Ground-state phase diagram of the hard-core lattice gas on the ABC-stacked triangular lattice

The infinite ABC-stacked triangular lattice consists of the integer points (x, y, z) with x − y ≡ z mod 3, with metric R² = x² + xy + y² + 4z². Each site has an occupation n = 0 or 1, and H = Σ V nᵢnⱼ − Σ μ nᵢ, counting each pair once, with couplings labelled by symmetry class. No two particles may form a pair of class 1 or 2.

class | R² | example | pairs per site
1 | 3 | (0,0,0) to (1,1,0) | 3
2 | 5 | (0,0,0) to (1,0,1) | 3
3 | 8 | (0,0,0) to (0,2,1) | 3
4 | 9 | (0,0,0) to (3,0,0) | 3
5 | 11 | (0,0,0) to (2,1,1) | 6

Bound the ground-state energy per site, E₀, for all real V₃, V₄, V₅ and μ.

With spatial averages θ = ⟨n⟩ and P = ⟨nᵢnⱼ⟩, the energy per site is E = −μθ + 3V₃P₃ + 3V₄P₄ + 6V₅P₅. An inequality that holds in every state of a small cluster can be averaged over all the cluster's symmetry images. That makes it a linear constraint on these moments in any configuration, periodic or not. Below, a, b, c, … are the values on a cluster's sites, in order, and brackets give the classes of their pairs.

On the triangle a (0,0,0), b (3,0,0), c (1,0,1) [ac excluded; bc in class 3; ab in 4], the integer N = a−b+c has ⟨N⟩ = θ and ⟨N²⟩ = 3θ − 2P₃ − 2P₄, so N(N−1) ≥ 0 gives L₁ = θ − P₃ − P₄ ≥ 0.
On the tetrahedron a (0,0,0), b (0,3,0), c (1,0,1), d (−1,1,1) [ac, ad, cd excluded; ab in 4; bc, bd in 5], N = a−b+c+d has ⟨N⟩ = 2θ and ⟨N²⟩ = 4θ − 2P₄ − 4P₅, so N(N−1) ≥ 0 gives L₂ = θ − P₄ − 2P₅ ≥ 0.
On the tetrahedron a (2,−1,0), b (0,0,0), c (3,0,0), d (0,2,1) [ab, ac excluded; bd in 3; bc in 4; ad, cd in 5], N = a+b+c−d has ⟨N⟩ = 2θ and ⟨N²⟩ = 4θ − 2P₃ + 2P₄ − 4P₅, so N(N−1) ≥ 0 gives L₃ = θ − P₃ + P₄ − 2P₅ ≥ 0.
On a (0,0,0), b (1,1,0), c (−1,2,0), d (0,3,0), e (1,0,1), f (−1,1,1), g (0,2,1) [ab, ac, ae, af, bc, bd, be, bg, cd, cf, cg, dg, ef, eg, fg excluded; ag, bf, ce in 3; ad in 4; de, df in 5], N = a+b+c+d+e+f+g has ⟨N⟩ = 7θ and ⟨N²⟩ = 7θ + 6P₃ + 2P₄ + 4P₅, so (N−1)(N−2) ≥ 0 gives L₄ = 1 − 7θ + 3P₃ + P₄ + 2P₅ ≥ 0.
On a (0,0,0), b (1,1,0), c (−1,2,0), d (0,3,0), e (1,0,1), f (−1,1,1), g (2,1,1), k (0,2,1) [ab, ac, ae, af, bc, bd, be, bg, bk, cd, cf, ck, dk, ef, eg, ek, fk, gk excluded; ak, bf, ce, dg in 3; ad, fg in 4; ag, cg, de, df in 5], N = a+b+c+d+e+f+g+k has ⟨N⟩ = 8θ and ⟨N²⟩ = 8θ + 8P₃ + 4P₄ + 8P₅, so (N−1)(N−2) ≥ 0 gives L₅ = 1 − 8θ + 4P₃ + 2P₄ + 4P₅ ≥ 0.

These, with the obvious P₃ ≥ 0, P₄ ≥ 0 and P₅ ≥ 0, enclose a polytope with 6 vertices. As E is linear, its least value at a vertex bounds E₀ from below.

vertex | k with Lₖ = 0 | θ | P₃ | P₄ | P₅ | E
I | 1, 2, 3 | 0 | 0 | 0 | 0 | 0
II | 1, 3, 4, 5 | 1/4 | 1/4 | 0 | 0 | (3V₃ − μ)/4
III | 1, 2, 3, 4 | 1/4 | 1/6 | 1/12 | 1/12 | (2V₃ + V₄ + 2V₅ − μ)/4
IV | 1, 2, 4, 5 | 1/6 | 0 | 1/6 | 0 | (3V₄ − μ)/6
V | 2, 3, 4, 5 | 1/6 | 0 | 0 | 1/12 | (3V₅ − μ)/6
VI | 5 | 1/8 | 0 | 0 | 0 | −μ/8

Periodic structures realize these:
I: the empty lattice.
II: particles only at (0,0,0), with periods (2,0,−1), (2,−2,1), (0,2,1) (4-site cell, space group R-3m).
III: particles only where y + 2z ≡ 0 mod 4 (4-site cell, space group C2/m).
IV: particles only where 2x + z ≡ 0 mod 6 (6-site cell, space group C2/m).
V: particles only where 7x + 2y − z ≡ 0 mod 18 (6-site cell, space group P-1).
VI: particles only at (0,0,0), with periods (4,−2,0), (2,2,0), (2,0,2) (8-site cell, space group R-3m).

As all 6 are realized, the bound is always exact. A realized vertex is a ground state wherever no adjacent vertex (in brackets) is lower, for example:
IV: μ ≥ 3V₄ (I), 9V₃ ≥ 6V₄ + μ (II), 6V₃ + 6V₅ ≥ 3V₄ + μ (III), V₅ ≥ V₄ (V), μ ≥ 12V₄ (VI).
V: μ ≥ 3V₅ (I), 9V₃ ≥ 6V₅ + μ (II), 6V₃ + 3V₄ ≥ μ (III), V₄ ≥ V₅ (IV), μ ≥ 12V₅ (VI).
VI: μ ≥ 0 (I), 6V₃ ≥ μ (II), 12V₄ ≥ μ (IV), 12V₅ ≥ μ (V).

The last table starts from the box in which each moment has its own range, and admits the Lₖ by cluster size. It counts the region's vertices and those that a structure realizes. The searches whose results were kept took 0.04 s, with candidate clusters and inequalities already listed.

inequalities | vertices | realized | relative volume
none | 16 | 1 | 23700
up to 3 sites | 8 | 1 | 3950
up to 4 sites | 6 | 1 | 823
up to 7 sites | 6 | 5 | 1.06
up to 8 sites | 6 | 6 | 1.00